The dipole moment μ_z of H₂CCl⁺ from density matrices under an energy cap

H₂CCl⁺ is planar (yz), with C–Cl in that order along the twofold axis z. It has C–H = 1.10 Å, C–Cl = 1.60 Å and ∠HCCl = 119°. Ĥ is the Coulomb Hamiltonian of 8 electrons (16 more are frozen) in 8 orbitals: 2b₂² 7a₁² 2b₁² 3b₂² of Hartree–Fock (RHF) in cc-pVDZ, and the 4 virtual combinations closest to the STO-3G space. Its rounded integrals define a finite-basis problem, not the continuum one. Energies are in mEh, with totals counted from E(RHF) = −498.176 Eh. The Fock levels are 2b₂ −970 (55% on C), 7a₁ −915 (56% on Cl), 2b₁ −796 (82% on Cl), 3b₂ −742 (86% on Cl), 3b₁ −189 (82% on C), 8a₁ 124 (49% on C), 9a₁ 272 (53% on H) and 4b₂ 330 (58% on H). Percentages are uncertified weights of orbitals on sets of like atoms and, below, of vectors in excitations i → a of the RHF determinant (only the largest are listed).

ψ is the lowest of 480 ¹A₁ states (in C₂v), and A is the dipole moment μ_z, Σqz over all charges q, about the centre of nuclear charge (in D). Operators are projected on these states. Enclose ⟨A⟩ in ψ by semidefinite programs over the 337 elements of the one- and two-electron density matrices, given the electron number N, the spin S and an upper bound U on the energy. Bounds are rounded outwards. Widths are taken from the printed bounds; other table entries, intermediate steps and diagnostics use unrounded values.

The one-electron matrix of A has the rounded eigenvalues −2.64, −2.53, −2.42, 3.89, 4.75, 4.98, 7.43, 7.91, and the frozen electrons add −9.52. Filling the unrounded ones from either end with 4 pairs gives A₋ = −17 ≤ A ≤ A₊ = 40.7. Shell by shell, RHF gives −9.523 (frozen electrons) + 2×4.871 (2b₂) + 2×0.423 (7a₁) − 2×1.092 (2b₁) − 2×1.226 (3b₂) ≈ −3.57. Every state has ⟨O†O⟩ ≥ 0 for O ~ aa (D), a†a† (Q) and a†a (G), and ⟨O†O + OO†⟩ ≥ 0 for aaa (T1) and a†aa (T2). For O ~ a†a that keep its spin and spatial symmetry, the eigenstate ψ also obeys 7 Brillouin equations ⟨[Ĥ, O]⟩ = 0 (B) and, being the lowest, stability, ⟨[O†, [Ĥ, O]]⟩ ≥ 0 (St). So ⟨A⟩ lies between the extremes of A over all density matrices that pass these tests and have ⟨Ĥ⟩ ≤ U; no gap is needed. With U = −53.39, from full CI, verified dual solutions give these intervals, whose widths are in units of 0.794, the distance from RHF's −3.571 to the uncertified true −2.777:
conditions | largest block | seconds | energy ≥ | ⟨A⟩ | width
D and occupations ≤ 2 | 15 | 0.40 | −2196 | [−14.0, 17.6] | 40
DQ | 15 | 0.48 | −254 | [−6.7, 8.7] | 19
DQG | 22 | 1.2 | −59.2 | [−3.9, −1.5] | 3.0
DQG + B | 22 | 1.1 | −59.2 | [−3.08, −2.18] | 1.1
DQG + T1 + T2 | 144 | 29 | −53.60 | [−2.99, −2.55] | 0.55
DQG + T1 + T2 + B | 144 | 29 | −53.60 | [−2.85, −2.69] | 0.20

B removes 62% of the DQG width. It cannot raise the energy bound, since the relaxed set is closed under orbital rotations. T1 and T2 take the distance from that bound to U from 5.81 to 0.21, for which a square-root law predicts a width of 2.4×√(0.21/5.81) ≈ 0.46; it is 0.44. Keeping occupations between 0 and 2, DQG + B gives [−3.4, −1.7] without D, [−3.2, −2.0] without Q and [−3.8, 8.1] without G.

On states of this N and S, with the squares O†O sorted by O's spin, the DQG certificates read, with rounded multipliers, A + 3.9 ⪰ 0.0987(U − Ĥ) + squares, whose mean in ψ includes 67% from singlet G, 14% from triplet G and 7.6% from triplet D; and −1.5 − A ⪰ 0.101(U − Ĥ) + squares, whose mean in ψ includes 67% from singlet G, 14% from triplet G and 7.5% from singlet D. DQG's extreme one-electron density matrices (uncertified) differ most in:
element | of A | at the minimum | in ψ | at the maximum
2b₁–3b₁ | 2.84 | 0.008 | 0.110 | 0.211
7a₁–8a₁ | 3.21 | −0.068 | −0.026 | 0.011
3b₂–4b₂ | 1.63 | −0.012 | 0.012 | 0.056
2b₂–4b₂ | 1.04 | −0.019 | 0.017 | 0.049
The minimum has |⟨[Ĥ, O]⟩| = 130 for the rotation of 7a₁ into 8a₁, and a violated doublet T2 condition, led by a†(8a₁) a(4b₂) a(2b₂). The maximum has |⟨[Ĥ, O]⟩| = 120 for the rotation of 7a₁ into 8a₁, and a violated doublet T2 condition, led by a†(8a₁) a(4b₂) a(2b₂).

Looser caps give these intervals, beside the extremes over genuine states under the same cap:
cap U | all ¹A₁ states (uncertified) | DQG | DQG + B | DQG + B + St
none | – | [−17.0, 40.7] | [−14.3, 39.8] | [−8.3, 21.2]
0 (RHF) | [−6.2, 0.8] | [−6.3, 1.1] | [−3.9, −0.8] | [−3.8, −0.8]
−50.5 (CISD) | [−3.6, −2.0] | [−4.1, −1.2] | [−3.2, −2.0] | [−3.2, −2.0]
−53.39 (full CI) | [−2.83, −2.73] | [−3.9, −1.5] | [−3.08, −2.18] | [−3.08, −2.18]

Under the RHF and CISD caps, DQG + B gives a narrower interval than perfect knowledge of which density matrices belong to states would. With no cap, B and St leave 51% of DQG's interval, and B alone 94%. The RHF value, −3.571, is first excluded by DQG + B, and DQG + T1 + T2 + B proves that correlation in this space raises ⟨A⟩ by 0.72 to 0.89 D. ⟨A⟩ is negative, as DQG is the first to prove.